Blume–Capel model on the Shastry–Sutherland lattice, with J₁, J₂, J₃, h and D

The infinite Shastry–Sutherland lattice has sites (1,−2), (−2,−1), (2,1), (−1,2), repeated with periods (6,0) and (0,6), with metric R² = x² + y². Each site has a spin S = 0 or ±1, and H = Σ J SᵢSⱼ + Σ D Sᵢ² − Σ h Sᵢ, counting each pair once, with couplings labelled by symmetry class.

class | R² | example | pairs per site
1 | 8 | (4,−1) to (2,1) | 1/2
2 | 10 | (2,1) to (−1,2) | 2
3 | 20 | (−2,−1) to (2,1) | 1

Bound the ground-state energy per site, E₀, for (J₁, J₂, J₃, h, D) = (4, −1, −3, 1, 1), (−4, 1, 2, 1, 2), (20, 18, 6, 43, 26), (5, 2, 1, 6, −1), (3, 1, −1, 4, 1), (6, 5, 2, 18, 6) and (6, 3, −1, 2, 3).

With spatial averages M = ⟨S⟩, Q = ⟨S²⟩ and C = ⟨SᵢSⱼ⟩, the energy per site is E = (1/2)J₁C₁ + 2J₂C₂ + J₃C₃ − hM + DQ. An inequality that holds in every state of a small cluster can be averaged over all the cluster's symmetry images. That makes it a linear constraint on these moments in any configuration, periodic or not. Below, a, b, c, … are the values on a cluster's sites, in order, and brackets give the classes of their pairs. Each step adds a constraint that the last optimum violates, and minimizes E again. The steps were picked from a wider search, with the final certificate known.

For (4, −1, −3, 1, 1), E = −M + Q + 2C₁ − 2C₂ − 3C₃. Term by term, E ≥ −8 at the moments (M, Q, C₁, C₂, C₃) = (1, 0, −1, 1, 1).
On the site a (2,1), the integer N = a has ⟨N⟩ = M and ⟨N²⟩ = Q, so N(N−1) ≥ 0 gives L₁ = −M + Q ≥ 0. It was −1 at the last optimum; now linear programming gives E ≥ −7 at (1, 1, −1, 1, 1).
On (4,−1), (2,1) [in class 1], (a+b)(a+b−1) ≥ 0 gives L₂ = −M + Q + C₁ ≥ 0. It was −1; now E ≥ −6 at (0, 1, −1, 1, 1).
On the triangle a (2,1), b (−1,2), c (1,4) [bc in class 1; ab, ac in 2], (2b+2c−a)(2b+2c−a−1) ≥ 0 gives L₃ = −3M + 9Q + 8C₁ − 8C₂ ≥ 0. It was −7; now E ≥ −9/2 at (1, 1, 0, 3/4, 1).
On the sites of L₂, −a − b + ab ≥ −1 in all 3² states, so L₄ = 1 − 2M + C₁ ≥ 0. It was −1; now E ≥ −57/13 at (7/13, 1, 1/13, 1, 1).
On the sites of L₃, (b+c−a)(b+c−a−1) ≥ 0 gives L₅ = −M + 3Q + 2C₁ − 4C₂ ≥ 0. It was −18/13; now E ≥ −30/7 at (1/7, 1, −5/7, 5/14, 1).
On the sites of L₃, −ab − ac + bc ≥ −1 in all 3³ states, so L₆ = 1 + C₁ − 2C₂ ≥ 0. It was −3/7; now E ≥ −4 at (1/4, 3/4, −1/2, 1/4, 1).
The certificate is E + 4 = L₂ + L₆ + 3(1 − C₃), in which no term is negative. From above, a search of periodic cells suggests S = −1 where 3x − y ≡ 1, 11 mod 12; otherwise S = +1 (8-site cell). Per cell SᵢSⱼ sums to −4 over 4, 0 over 16 and 8 over 8 pairs, and the moments are (0, 1, −1, 0, 1), so E₀ = −4.
Relative to the ordering energy (a uniformly random configuration’s energy minus this one’s), 2/3 + 4 = 14/3, the gap went 86%, 64%, 43%, 11%, 8.2%, 6.1%, 0, and dropping one constraint reopens it to 2.4% (L₂) or 6.1% (L₆). The simpler choice of S = +1 everywhere has moments (1, 1, 1, 1, 1), so the certificate's nonzero term is L₂ = 1, and it lies 1 above the lower bound.

For (−4, 1, 2, 1, 2), E = −M + 2Q − 2C₁ + 2C₂ + 2C₃. With L₁ to L₆, E ≥ −6 at (0, 0, 1, −1, −1).
On (−2,−1), (2,1) [in class 3], (a+b)(a+b−1) ≥ 0 gives L₇ = −M + Q + C₃ ≥ 0. It was −1; now E ≥ −5 at (−1, 0, 1, −1, −1).
On the sites of L₂, (a−b)(a−b−1) ≥ 0 gives L₈ = Q − C₁ ≥ 0. It was −1; now E ≥ −4 at (0, 1, 1, −1, −1).
On (1,−2), (2,1), (−1,2) [ab, bc in 2; ac in 3], (2a+b+2c)(2a+b+2c−1) ≥ 0 gives L₉ = −5M + 9Q + 8C₂ + 8C₃ ≥ 0. It was −7; now E ≥ −5/2 at (−1, 1, 1, −1, −3/4).
On (2,1), (−1,2) [in class 2], (a+b)(a+b+1) ≥ 0 gives L₁₀ = M + Q + C₂ ≥ 0. It was −1; now E ≥ −31/13 at (−7/13, 1, 1, −6/13, −1).
On the sites of L₉, (2a+b+2c)(2a+b+2c+1) ≥ 0 gives L₁₁ = 5M + 9Q + 8C₂ + 8C₃ ≥ 0. It was −70/13; now E ≥ −9/4 at (0, 1, 1, −1, −1/8).
On the sites of L₉, ab + ac + bc ≥ −1 in all 3³ states, so L₁₂ = 1 + 2C₂ + C₃ ≥ 0. It was −9/8; now E ≥ −2 at (1, 1, 1, −1/2, 0).
The certificate is E + 2 = L₇ + L₈ + L₁₂ + (1 − C₁). Take S = −1 where x − y ≡ 1 mod 4; otherwise S = +1 (8-site cell). Per cell SᵢSⱼ sums to 4 over 4, 0 over 16 and −8 over 8 pairs, and the moments are (0, 1, 1, 0, −1), so E₀ = −2.
Relative to the ordering energy, 4/3 + 2 = 10/3, the gap went 120%, 90%, 60%, 15%, 12%, 7.5%, 0, and dropping one constraint reopens it to 6.0% (L₇), 6.0% (L₈) or 7.5% (L₁₂). The simpler choice of S = 0 everywhere has moments (0, 0, 0, 0, 0), so the certificate's nonzero terms are L₁₂ = 1 and 1 − C₁ = 1, and it lies 1 + 1 = 2 above the lower bound.

For (20, 18, 6, 43, 26), E = −43M + 26Q + 10C₁ + 36C₂ + 6C₃. With L₁ to L₁₂, E ≥ −77/2 at (1/2, 1/2, 0, −1, 1).
On the sites of L₁₀, (a+b)(a+b−1) ≥ 0 gives L₁₃ = −M + Q + C₂ ≥ 0. It was −1; now E ≥ −143/10 at (3/10, 7/10, −2/5, −2/5, −1/5).
On the sites of L₃, (a+b+c)(a+b+c−1) ≥ 0 gives L₁₄ = −3M + 3Q + 2C₁ + 4C₂ ≥ 0. It was −6/5; now E ≥ −163/12 at (7/12, 11/12, 1/6, −1/3, −1/3).
On the sites of L₃, (a+b+c−1)(a+b+c−2) ≥ 0 gives L₁₅ = 2 − 9M + 3Q + 2C₁ + 4C₂ ≥ 0. It was −3/2; now E ≥ −455/51 at (1/3, 37/51, 10/51, −20/51, −11/51).
On the square a (1,−2), b (−2,−1), c (2,1), d (−1,2) [ab, ac, bd, cd in 2; ad, bc in 3], N = a+b+c+d has ⟨N⟩ = 4M and ⟨N²⟩ = 4Q + 8C₂ + 4C₃, so (N−1)(N−2) ≥ 0 gives L₁₆ = 1 − 6M + 2Q + 4C₂ + 2C₃ ≥ 0. It was −79/51; now E ≥ −14/3 at (1/3, 1/3, 0, 0, 1/6).
The certificate is E + 14/3 = L₁ + 4L₁₃ + (25/6)L₁₄ + (5/6)L₁₅ + 3L₁₆. Take S = +1 where y ≡ 1, 5 mod 9; otherwise S = 0 (12-site cell). Per cell SᵢSⱼ sums to 0 over 6, 0 over 24 and 2 over 12 pairs, which matches the optimum, so E₀ = −14/3.
Relative to the ordering energy, 52/3 + 14/3 = 22, the gap went 154%, 44%, 41%, 19%, 0, and dropping one constraint reopens it to 3.0% (L₁₃), 30% (L₁₄), 4.2% (L₁₅) or 19% (L₁₆). Dropping just L₁ costs nothing. As C₁ = (1/2)L₁ − 2L₁₃ + (1/2)L₁₄, any configuration within ε of E₀ has −(1/2)ε ≤ C₁ ≤ (1/2)ε.

For (5, 2, 1, 6, −1), E = −6M − Q + (5/2)C₁ + 4C₂ + C₃. With L₁ to L₁₆, E ≥ −21/4 at (1/6, 1, −2/3, −7/24, −5/12).
On the square a (1,−2), b (−2,−1), c (2,1), d (−1,2), add these lines, whose means follow the arrows:
  −(a + b + c + d) → −4M
  ab + ac + bd + cd → 4C₂
  ad + bc → 2C₃
Over 3⁴ states the least sum is −2, so L₁₇ = 1 − 2M + 2C₂ + C₃ ≥ 0. It was −1/3; now E ≥ −5 at (0, 1, −1, −1/4, −1/2).
On the sites of L₃, ab + ac + bc ≥ −1 in all 3³ states, so L₁₈ = 1 + C₁ + 2C₂ ≥ 0. It was −1/2; now E ≥ −29/6 at (1/3, 1, −1/3, −1/3, 1/3).
The certificate is E + 29/6 = (3/2)L₄ + (1/9)L₁₅ + L₁₇ + (7/9)L₁₈ + (4/3)(1 − Q). Take S = −1 where y ≡ 1, 5 mod 9; otherwise S = +1 (12-site cell). Per cell SᵢSⱼ sums to −2 over 6, −8 over 24 and 4 over 12 pairs, which matches the optimum, so E₀ = −29/6.
Relative to the ordering energy, −2/3 + 29/6 = 25/6, the gap went 10%, 4.0%, 0, and dropping one constraint reopens it to 12% (L₄), 4.0% (L₁₇) or 4.0% (L₁₈). Dropping just L₁₅ costs nothing. For general couplings the multipliers are (J₁ − 2J₂ + 2J₃)/2 on L₄, (2J₂ + h − J₁ − 4J₃)/9 on L₁₅, J₃ on L₁₇, (2J₁ + 5J₂ − J₃ − 2h)/9 on L₁₈ and (2J₂ + h − J₁ − 4J₃ − 3D)/3 on (1 − Q). Varying h alone, the proof holds for 5 ≤ h ≤ 19/2. Below 5 the structure is beaten by S = −1 where y ≡ 1 mod 3; otherwise S = +1 (4-site cell), with moments (0, 1, −1, 0, −1).

For (3, 1, −1, 4, 1), E = −4M + Q + (3/2)C₁ + 2C₂ − C₃. With L₁ to L₁₈, E ≥ −5/2 at (1/3, 1, −1/3, −1/3, 1).
On a (1,−2), b (−4,1), c (2,1), d (−1,2), e (1,4) [de in 1; ac, bd, cd, ce in 2; ad in 3; ab, be in a further class 5, with R² = 34; ae, bc in a further class 6, with R² = 36], N = b+c+2d+e−a has ⟨N⟩ = 4M and ⟨N²⟩ = 8Q + 4C₁ + 8C₂ − 4C₃, so (N−1)(N−2) ≥ 0 gives L₁₉ = 1 − 6M + 4Q + 2C₁ + 4C₂ − 2C₃ ≥ 0. It was −1; now E ≥ −2 at (2/3, 1, 1/3, 1/12, 1).
The certificate is E + 2 = (1/2)L₄ + (1/2)L₁₉ + (1 − Q). Take S = −1 where x + y ≡ 1, 11 mod 12; otherwise S = +1 (8-site cell). Per cell SᵢSⱼ sums to 0 over 4, 0 over 16 and 8 over 8 pairs, and the moments are (1/2, 1, 0, 0, 1), so E₀ = −2.
Relative to the ordering energy, 2/3 + 2 = 8/3, the gap went 19%, 0, and dropping one constraint reopens it to 11% (L₄) or 19% (L₁₉). The simpler choice of S = +1 where y ≡ 1 mod 3; otherwise S = 0 (4-site cell) has moments (1/2, 1/2, 0, 1/4, 0), so the certificate's nonzero terms are L₁₉ = 1 and 1 − Q = 1/2, and it lies (1/2)·1 + 1/2 = 1 above the lower bound.

For (6, 5, 2, 18, 6), E = −18M + 6Q + 3C₁ + 10C₂ + 2C₃. With L₁ to L₁₉, E ≥ −47/12 at (1/3, 5/6, −1/3, −5/24, 1/12).
On a (1,−2), b (−2,−1), c (4,−1), d (2,1), e (−1,2), f (5,2), add:
  −e − 2(b + f) − 4(a + c) − 6d → −19M
  3d² + 2a² + c² + f² → 7Q
  4cd → 4C₁
  4ad + 2(ab + ac + cf + df) + be + de → 14C₂
  2(ae + bd) → 4C₃
  bc − ef → 0, in class 6
Over 3⁶ states the least sum is −4, so L₂₀ = 4 − 19M + 7Q + 4C₁ + 14C₂ + 4C₃ ≥ 0. It was −5/12; now E ≥ −125/32 at (11/32, 27/32, 1/32, −3/8, 7/16).
On the sites of L₁₀, −a − b + ab ≥ −1 in all 3² states, so L₂₁ = 1 − 2M + C₂ ≥ 0. It was −1/16; now E ≥ −35/9 at (1/3, 7/9, 0, −1/3, 7/18).
On the sites of L₃, −5a − 3b − 3c + 3a² + b² + c² + 4ab + 4ac + 2bc ≥ −2 in all 3³ states, so L₂₂ = 2 − 11M + 5Q + 2C₁ + 8C₂ ≥ 0. It was −4/9; now E ≥ −31/8 at (3/8, 7/8, −1/8, −1/4, 1/4).
The certificate is E + 31/8 = (35/32)L₁₅ + (5/8)L₁₆ + (3/16)L₂₀ + (1/4)L₂₁ + (1/32)L₂₂. Take S = −1 where y ≡ 1, 11 mod 15; S = 0 for 5, 7; otherwise S = +1 (20-site cell). Per cell SᵢSⱼ sums to 0 over 10, −8 over 40 and 6 over 20 pairs, and the moments are (2/5, 4/5, 0, −1/5, 3/10), so −31/8 ≤ E₀ ≤ −19/5. The gap, (3/16)·(2/5) = 3/40, comes from L₂₀ = 2/5. The search did not close it.
Relative to the ordering energy, 4 + 19/5 = 39/5, the gap went 1.5%, 1.4%, 1.1%, 0.96%, and dropping one constraint widens it to 6.2% (L₁₅), 9.0% (L₁₆), 1.5% (L₂₀) or 1.1% (L₂₂). Dropping just L₂₁ costs nothing. The simpler choice of S = −1 where y ≡ 4, 17 mod 18; S = 0 for 8, 10, 13; otherwise S = +1 (12-site cell) has moments (5/12, 3/4, 0, −1/8, 1/4), so the certificate's nonzero terms are L₂₀ = 7/12, L₂₁ = 1/24 and L₂₂ = 1/6, and it lies (3/16)·(7/12) + (1/4)·(1/24) + (1/32)·(1/6) = 1/8 above the lower bound.

For (6, 3, −1, 2, 3), E = −2M + 3Q + 3C₁ + 6C₂ − C₃. With L₁ to L₂₂, E ≥ −9/4 at (−1/4, 5/12, −2/3, −1/6, 1).
On the sites of L₂, (a+b)(a+b+1) ≥ 0 gives L₂₃ = M + Q + C₁ ≥ 0. It was −1/2; now E ≥ −13/6 at (−1/6, 1/2, −1/3, −1/3, 1).
On the sites of L₃, (a+b+c)(a+b+c+1) ≥ 0 gives L₂₄ = 3M + 3Q + 2C₁ + 4C₂ ≥ 0. It was −1; now E ≥ −11/6 at (0, 2/3, −2/3, −1/6, 5/6).
On a (1,−2), b (4,−1), c (2,1), d (−1,2), e (5,2), f (1,4), add:
  3c² + 2(d² + f²) + a² + b² + e² → 10Q
  5bc + 4df → 9C₁
  4(cd + cf) + 3(ab + be) + 2(ac + ce) → 18C₂
  −2(ad + ef) → −4C₃
Over 3⁶ states the least sum is −3, so L₂₅ = 3 + 10Q + 9C₁ + 18C₂ − 4C₃ ≥ 0. It was −8/3; now E ≥ −61/42 at (4/21, 6/7, −13/21, −4/21, 9/14).
On a (−1,−4), b (1,−2), c (−2,−1), d (4,−1), e (−4,1), f (2,1), g (−1,2), k (1,4), add:
  −(a + b + c + d + e + f + g + k) → −8M
  2(b² + c² + f² + g²) + a² + d² + e² + k² → 12Q
  2(ab + ce + df + gk) → 8C₁
  3(ac + bd + eg + fk) + bc + bf + cg + fg → 16C₂
  −3(bg + cf) → −6C₃
  ad + ae + dk + ek − (af + be + ck + dg) → 0, in class 5
Over 3⁸ states the least sum is −2, so L₂₆ = 1 − 4M + 6Q + 4C₁ + 8C₂ − 3C₃ ≥ 0. It was −23/42; now E ≥ −43/33 at (1/11, 25/33, −2/3, −1/6, 13/33).
The certificate is E + 43/33 = (10/33)L₁₄ + (59/66)L₁₈ + (1/22)L₂₅ + (3/11)L₂₆. Take S = 0 at (−4,−5), (2,−5), (−2,−1), (2,1), (−2,5), (4,5); S = −1 at (−2,−7), (4,−7), (1,−2), (7,−2), (−1,2), (5,2), (−4,7), (2,7); otherwise S = +1, with periods (12,0), (6,18) (24-site cell). Per cell SᵢSⱼ sums to −2 over 12, −20 over 48 and 7 over 24 pairs, and the moments are (1/12, 3/4, −1/6, −5/12, 7/24), so −43/33 ≤ E₀ ≤ −29/24. The gap, (1/22)·(1/3) + (3/11)·(7/24) = 25/264, comes from L₂₅ = 1/3 and L₂₆ = 7/24. The search did not close it.
Relative to the ordering energy, 2 + 29/24 = 77/24, the gap went 32%, 30%, 19%, 7.6%, 3.0%, and dropping one constraint widens it to 8.7% (L₁₄), 9.8% (L₁₈), 3.9% (L₂₅) or 7.6% (L₂₆). The simpler choice of S = 0 where y ≡ 1 mod 9; S = −1 for 4, 8; otherwise S = +1 (12-site cell) has moments (1/6, 5/6, 0, −1/2, 1/3), so the certificate's nonzero terms are L₂₅ = 1 and L₂₆ = 1/3, and it lies (1/22)·1 + (3/11)·(1/3) = 3/22 above the lower bound.

The searches whose results were kept took 1 s.